A particle in a wavy disc with the harmonics 2, 3 and 5

A hard wall follows (ρ cos t, ρ sin t), with ρ = 1 + 0.1 cos 2t + 0.1 cos 3t + 0.05 cos 5t. Bound the lowest eigenvalue λ of the continuum −∇² inside.

Bounds, including those on the sums u and v, are rounded outwards (lower ones down, upper ones up). Percentages come from the printed bounds.

The area is 1.01125π, so Faber–Krahn gives λ ≥ 5.718. In polar coordinates, these two sums solve −∇²ψ = k²ψ exactly, for k = 2.4 and 2.52:

u = J₀(2.4r) − 0.01 J₁(2.4r) cos θ + 0.29 J₂(2.4r) cos 2θ + 0.56 J₃(2.4r) cos 3θ − 0.07 J₄(2.4r) cos 4θ + 2.5 J₅(2.4r) cos 5θ
v = J₀(2.52r) − 0.07 J₁(2.52r) cos θ + 0.21 J₂(2.52r) cos 2θ + 0.5 J₃(2.52r) cos 3θ − 0.21 J₄(2.52r) cos 4θ + 1.6 J₅(2.52r) cos 5θ

Along the part of the wall that symmetry doesn't repeat, with each term rounded to four decimals and left out if that gives zero:

t | r | u on the wall | v on the wall
0° | 1.250 | −0.2601 − 0.0034 + 0.1410 + 0.1731 − 0.0092 + 0.1076 = 0.1490 | −0.3066 − 0.0197 + 0.1019 + 0.1674 − 0.0320 + 0.0843 = −0.0047
15° | 1.170 | −0.1886 − 0.0039 + 0.1201 + 0.1086 − 0.0038 + 0.0210 = 0.0534 | −0.2423 − 0.0242 + 0.0882 + 0.1061 − 0.0132 + 0.0166 = −0.0688
30° | 1.007 | −0.0058 − 0.0045 + 0.0629 + 0.0023 − 0.0362 = 0.0187 | −0.0665 − 0.0296 + 0.0474 + 0.0081 − 0.0288 = −0.0694
45° | 0.894 | 0.1409 − 0.0040 − 0.0606 + 0.0031 − 0.0172 = 0.0622 | 0.0813 − 0.0271 − 0.0607 + 0.0109 − 0.0138 = −0.0094
60° | 0.875 | 0.1666 − 0.0028 − 0.0543 − 0.0814 + 0.0014 + 0.0110 = 0.0405 | 0.1076 − 0.0194 − 0.0416 − 0.0816 + 0.0050 + 0.0088 = −0.0212
75° | 0.891 | 0.1449 − 0.0015 − 0.0961 − 0.0601 − 0.0015 + 0.0232 = 0.0089 | 0.0853 − 0.0099 − 0.0734 − 0.0602 − 0.0054 + 0.0186 = −0.0450
90° | 0.900 | 0.1327 − 0.1122 − 0.0031 = 0.0174 | 0.0729 − 0.0857 − 0.0111 = −0.0239
105° | 0.936 | 0.0850 + 0.0014 − 0.1014 + 0.0675 − 0.0018 − 0.0290 = 0.0217 | 0.0244 + 0.0096 − 0.0771 + 0.0673 − 0.0064 − 0.0232 = −0.0054
120° | 1.025 | −0.0283 + 0.0025 − 0.0638 + 0.1171 + 0.0024 − 0.0227 = 0.0072 | −0.0888 + 0.0166 − 0.0480 + 0.1161 + 0.0086 − 0.0180 = −0.0135
135° | 1.106 | −0.1221 + 0.0032 + 0.0972 + 0.0063 + 0.0449 = 0.0295 | −0.1798 + 0.0205 + 0.0956 + 0.0221 + 0.0356 = −0.0060
150° | 1.093 | −0.1080 + 0.0040 + 0.0669 + 0.0030 + 0.0523 = 0.0182 | −0.1663 + 0.0257 + 0.0498 + 0.0106 + 0.0414 = −0.0388
165° | 1.003 | −0.0012 + 0.0050 + 0.1085 − 0.0790 − 0.0023 − 0.0106 = 0.0204 | −0.0619 + 0.0331 + 0.0818 − 0.0784 − 0.0080 − 0.0085 = −0.0419
180° | 0.950 | 0.0664 + 0.0054 + 0.1190 − 0.0988 − 0.0038 − 0.0322 = 0.0560 | 0.0056 + 0.0365 + 0.0903 − 0.0985 − 0.0134 − 0.0257 = −0.0052

A fine grid with a bound on the second derivative proves u ≥ 0.0072 and v ≤ −0.0046 on the whole wall. As v(0) = 1, a nodal domain of v lies inside, so λ ≤ 2.52² = 6.3504. If u were negative somewhere inside, that nodal domain would have the level 2.4², and so by Faber–Krahn an area of at least 1.004π. For r ≤ 0.1, |Jₘ(x)| ≤ (x/2)ᵐ/m! gives u ≥ J₀(0.24) − 0.004 > 0. The remaining area 1.00125π is too small. So u is positive, and by Barta λ ≥ 2.4² = 5.76. Linear programs for the coefficients, which must leave a margin for the gaps in the grid, give:

highest order | lower | upper | gap/upper | time
0 | 3.70 | 7.59 | 51% | 0.2 s
1 | 4.18 | 7.15 | 42% | 0.4 s
2 | 5.01 | 7.13 | 30% | 0.4 s
4 | 5.63 | 6.44 | 13% | 0.5 s
7 | 5.90 | 6.23 | 5.3% | 0.7 s
11 | 6.028 | 6.100 | 1.2% | 1.0 s
17 | 6.055 | 6.073 | 0.30% | 1.5 s

The best lower bound, 6.055, beats Faber–Krahn by 5.9%.